Consistent marginals for the spin-1 Heisenberg chain with single-ion anisotropy and off-diagonal exchange

Each site n ∈ ℤ has a spin Sₙ of length 1 (ħ = 1), and

H = Σₙ [−Sₙ·Sₙ₊₁ + (Sᶻₙ)² + 0.5 (SᶻₙSˣₙ₊₁ + SˣₙSᶻₙ₊₁)].

Bound the ground-state energy per site, e, by requiring a cluster's density matrix to look translation invariant.

Gaps and percentages come from the printed, rounded numbers, unless stated otherwise.

On S₁S₂S₃, sharing each term equally among its copies gives

K = −(1/2) (S₁·S₂ + S₂·S₃) + (1/3) [(Sᶻ₁)² + (Sᶻ₂)² + (Sᶻ₃)²] + (1/4) (Sᶻ₁Sˣ₂ + Sˣ₁Sᶻ₂ + Sᶻ₂Sˣ₃ + Sˣ₂Sᶻ₃),

whose translates add up to H. The lowest of the 27 levels of K is −0.91872. So e ≥ −0.9188 (bounds are verified and rounded outwards). Averaged over translations, the true state has the same reduced density matrix (marginal) on S₁S₂ and S₂S₃, and minimizing ⟨K⟩ under that condition raises the bound to −0.9032. To see what matters, each row below requires one more operator to have the same mean on all its copies in the cluster. Each was picked for its gain and simplicity, from up to 13 tried at that step.

operator | copies' means in the previous optimal density matrix | e ≥ | part of the full gain so far | lost if only this row is dropped (from unrounded values)
(Sᶻₙ)² | 0.46, 0.57, 0.46 | −0.9068 | 77% | 4%
(Sˣₙ)² | 0.789, 0.801, 0.789 | −0.9063 | 80% | 4%
SᶻₙSˣₙ₊₁ | −0.437, −0.432 | −0.9062 | 81% | 18%
(Sᶻₙ)²(Sˣₙ₊₁)² | 0.461, 0.466 | −0.9059 | 83% | 18%
SˣₙSˣₙ₊₁ | 0.579, 0.571 | −0.9040 | 95% | 10%
(Sᶻₙ)²(Sᶻₙ₊₁)² | 0.250, 0.255 | −0.90341 | 99% | 3%

The multipliers of these conditions add terms that cancel between translates. Rounded, they give the certificate

K′ = −0.5 S₁·S₂ − 0.5 S₂·S₃ + 0.68 (Sᶻ₁)² + 0.16 (Sᶻ₂)² + 0.16 (Sᶻ₃)² + 0.25 (Sᶻ₁Sˣ₂ + Sˣ₁Sᶻ₂) + 0.25 (Sᶻ₂Sˣ₃ + Sˣ₂Sᶻ₃) − 0.1 (Sˣ₂)² + 0.1 (Sˣ₃)² − 0.48 Sᶻ₁Sˣ₂ + 0.48 Sᶻ₂Sˣ₃ − 0.74 (Sᶻ₁)²(Sˣ₂)² + 0.74 (Sᶻ₂)²(Sˣ₃)² + 0.32 Sˣ₁Sˣ₂ − 0.32 Sˣ₂Sˣ₃ − 0.2 (Sᶻ₁)²(Sᶻ₂)² + 0.2 (Sᶻ₂)²(Sᶻ₃)².

The lowest of the 27 levels of K′ is −0.90445. So e ≥ −0.9045. The last row's −0.90341 uses the multipliers before rounding, and the full −0.9032 uses all the conditions, in separate certificates.

Matrix-product states of bond dimension χ give e ≤ −0.860 (χ = 2) and −0.862 (χ = 4 to 32). The best product state found has −0.8325, so the correlation energy is about 0.0295. The table's three lower bounds impose no condition, equal means for the terms of H, and equal marginals. The gap from the third to −0.862 is given relative to the correlation energy.

cluster | states | no condition | terms of H | marginals | gap | time
S₁S₂ | 9 | −1 | −1 | −1 | 468% | 0.4 s
S₁S₂S₃ | 27 | −0.9188 | −0.9068 | −0.9032 | 140% | 0.03 s
S₁…S₄ | 81 | −0.895 | −0.880 | −0.877 | 51% | 0.2 s

Hence −0.877 ≤ e ≤ −0.862. The lower bound comes from the marginals on S₁…S₄, by a separate certificate that is not printed. On S₁…S₄, operators outside H close 17% of the gap left at −0.880.

uncertified mean | optimum on 3 spins | on 4 | trial state
Sₙ·Sₙ₊₁ | 0.992 | 0.987 | 0.983
(Sᶻₙ)² | 0.520 | 0.539 | 0.561
SᶻₙSˣₙ₊₁ + SˣₙSᶻₙ₊₁ | −0.861 | −0.857 | −0.880
(Sˣₙ)² | 0.796 | 0.818 | 0.837
SᶻₙSˣₙ₊₁ | −0.431 | −0.428 | −0.440
(Sᶻₙ)²(Sˣₙ₊₁)² | 0.464 | 0.472 | 0.489
SˣₙSˣₙ₊₁ | 0.575 | 0.625 | 0.676
(Sᶻₙ)²(Sᶻₙ₊₁)² | 0.252 | 0.276 | 0.297

The optimum has entropy under 0.01 bits on S₁S₂S₃ but 1.23 on S₁S₂, a drop that no translation-invariant state can have. On S₁…S₄ the drop is 1.2 bits.

With coefficient g on O = SᶻₙSˣₙ₊₁ + SˣₙSᶻₙ₊₁, equal marginals within S₁…S₄ and freshly optimized trial states with χ ≤ 16 give:

g | e ≥ | e ≤ | product state | gap | ⟨O⟩ at the optimum | in the trial state
0.25 | −0.698 | −0.672 | −0.644 | 93% | −0.502 | −0.579
0.5 | −0.877 | −0.862 | −0.8325 | 51% | −0.857 | −0.880
0.75 | −1.107 | −1.095 | −1.057 | 32% | −0.967 | −0.974
1 | −1.3543 | −1.3449 | −1.2932 | 18% | −1.011 | −1.013
1.5 | −1.872 | −1.861 | −1.779 | 13% | −1.051 | −1.047